One electron on the bare nuclei of C₂H₄ClP (SMILES P/C=C\Cl)

The 8 nuclei of C₂H₄ClP are fixed by this idealized Z-matrix, in bohr and degrees:
P1
C2 P1 3.5
C3 C2 2.5 P1 124
Cl4 C3 3.25 C2 127 P1 0
H5 P1 2.65 C2 98 C3 120
H6 P1 2.7 C2 99 C3 20
H7 C2 2.05 P1 118 H5 −60
H8 C3 2.05 C2 122 P1 180
One nonrelativistic electron in ℝ³ has H = −½Δ − Σ Zᵢ/rᵢ in atomic units. We enclose the deepest levels of this ion, C₂H₄ClP⁴⁷⁺.

Bounds are rounded outwards (lower ones down, upper ones up). Percentages come from the printed numbers.

Near a nucleus Z, the other 7 attract by Φ + U₁ + U₂ + …, where the multipole Uₗ has the angular mean square (Mₗrˡ)²/(2l+1), so M₁ is the field. Its 1s level should be near e = −Z²/2 − Φ. Distances are shown rounded, but all sums use them unrounded.
P1: Φ = 6/3.5 + 6/5.32 + 17/6.42 + 1/2.65 + 1/2.7 + 1/4.82 + 1/7.23 ≈ 6.584, so e ≈ −119.084. The fields, 0.49 from C2, 0.41 from Cl4, 0.21 from C3, 0.14 from H5 and 3 more, combine to M₁ = 1.07; M₂ = 0.160 and M₃ = 0.061.
Cl4: Φ = 15/6.42 + 6/5.16 + 6/3.25 + 1/8.04 + 1/5.10 + 1/6.98 + 1/4.42 ≈ 6.036, so e ≈ −150.536. The fields, 0.57 from C3, 0.36 from P1, 0.23 from C2, 0.051 from H8 and 3 more, combine to M₁ = 1.14; M₂ = 0.231 and M₃ = 0.058.

Cutting space into disjoint balls and their exterior, with Neumann conditions, lowers every level. For a nucleus alone in a ball of radius d, the slopes of hydrogen's regular s and p solutions at Zd give floors, in units of Z²: Cl (d = 0.9) has its first two levels above −0.501×289 and −0.126×289; P (d = 1) has its first two levels above −0.501×225 and −0.126×225; C (d = 0.7) has no level under −0.522×36; H (d = 0.6) has no level under −2.557. In Cl4's ball the others attract by at most Σ Z/(distance − 0.9) ≈ 15/5.52 + 6/4.26 + 6/2.35 + 1/7.14 + 1/4.20 + 1/6.08 + 1/3.52, which rounds up to 7.6. The exterior's potential is harmonic, so it is lowest on some ball's surface. For each ball, here are that attraction, the floors under its first two levels, and the floor under the potential on its surface.
ball | others | first | second | surface
P1 | 8.6 | −121.4 | −37.0 | −23.6
C2 | 14.1 | −32.9 | – | −22.7
C3 | 14.7 | −33.5 | – | −23.3
Cl4 | 7.6 | −152.4 | −44.1 | −26.5
H6 (the worst H) | 14.3 | −16.9 | – | −16.0
So at most 2 levels lie under ρ = −44.1, set by Cl4's second level, and the ground energy is at least −152.4, against −1152 for the united atom. The balls tried give no ρ a full hartree above the 1s levels of C, so those aren't enclosed.

With that count, Temple's lower bound lies about σ²/(−44.1 − e) under the energy of a trial function with variance σ². A plain 1s has σ² ≈ M₁²/Z² + 9M₂²/2Z⁴ + 45M₃²/Z⁶. The factor 1 + Σ Uₗ(1/(lZ²) + r/((l+1)Z)), over l ≤ L, cancels those multipoles and gains about 9M₁²/4Z⁴ + 15M₂²/2Z⁶ + 525M₃²/8Z⁸.
P1: σ² ≈ 1.07²/225 + 0.160²/11250 + 0.061²/253125 ≈ 0.0051, and with every remainder bounded it is at most 0.0051, costing 0.0051/75.0 = 6.8×10⁻⁵. Polarizing gains 5.1×10⁻⁵ + 1.7×10⁻⁸ + 9.5×10⁻¹¹, and leaves σ² ≤ 2.6×10⁻⁶, 3.4×10⁻⁸, 1.9×10⁻⁸ for L = 1, 2, 3.
Cl4: σ² ≈ 1.14²/289 + 0.231²/18560 + 0.058²/536390 ≈ 0.0045, and with every remainder bounded it is at most 0.0046, costing 0.0046/106 = 4.3×10⁻⁵. Polarizing gains 3.5×10⁻⁵ + 1.7×10⁻⁸ + 3.2×10⁻¹¹, and leaves σ² ≤ 3.1×10⁻⁶, 1.6×10⁻⁸, 9.0×10⁻⁹ for L = 1, 2, 3.

Lehmann's method treats the 2 functions together: if (H−λ)(H−ρ) is negative on the span of m of them, m levels lie between λ and ρ. Terms between sites are bounded by Cauchy–Schwarz. This and Ritz's upper bounds take 0.1 s of interval arithmetic. The table has each level's enclosure without polarization, its widths before rounding as L grows, and the best enclosure.
level | near | L=0 | widths at L=1, 2, 3 | best | width/Φ
1 | Cl4 | [−150.536136, −150.536093] | 3×10⁻⁸, 1×10⁻¹⁰, 8×10⁻¹¹ | [−150.536128380, −150.536128379] | 2×10⁻⁸%
2 | P1 | [−119.084042, −119.083973] | 3×10⁻⁸, 4×10⁻¹⁰, 2×10⁻¹⁰ | [−119.084024245, −119.084024244] | 2×10⁻⁸%

To more digits P1's e is in [−119.0839736, −119.0839735], so level 2 lies between 5.06×10⁻⁵ and 5.08×10⁻⁵ below it. The balls' −152.4 was 1.2% too low.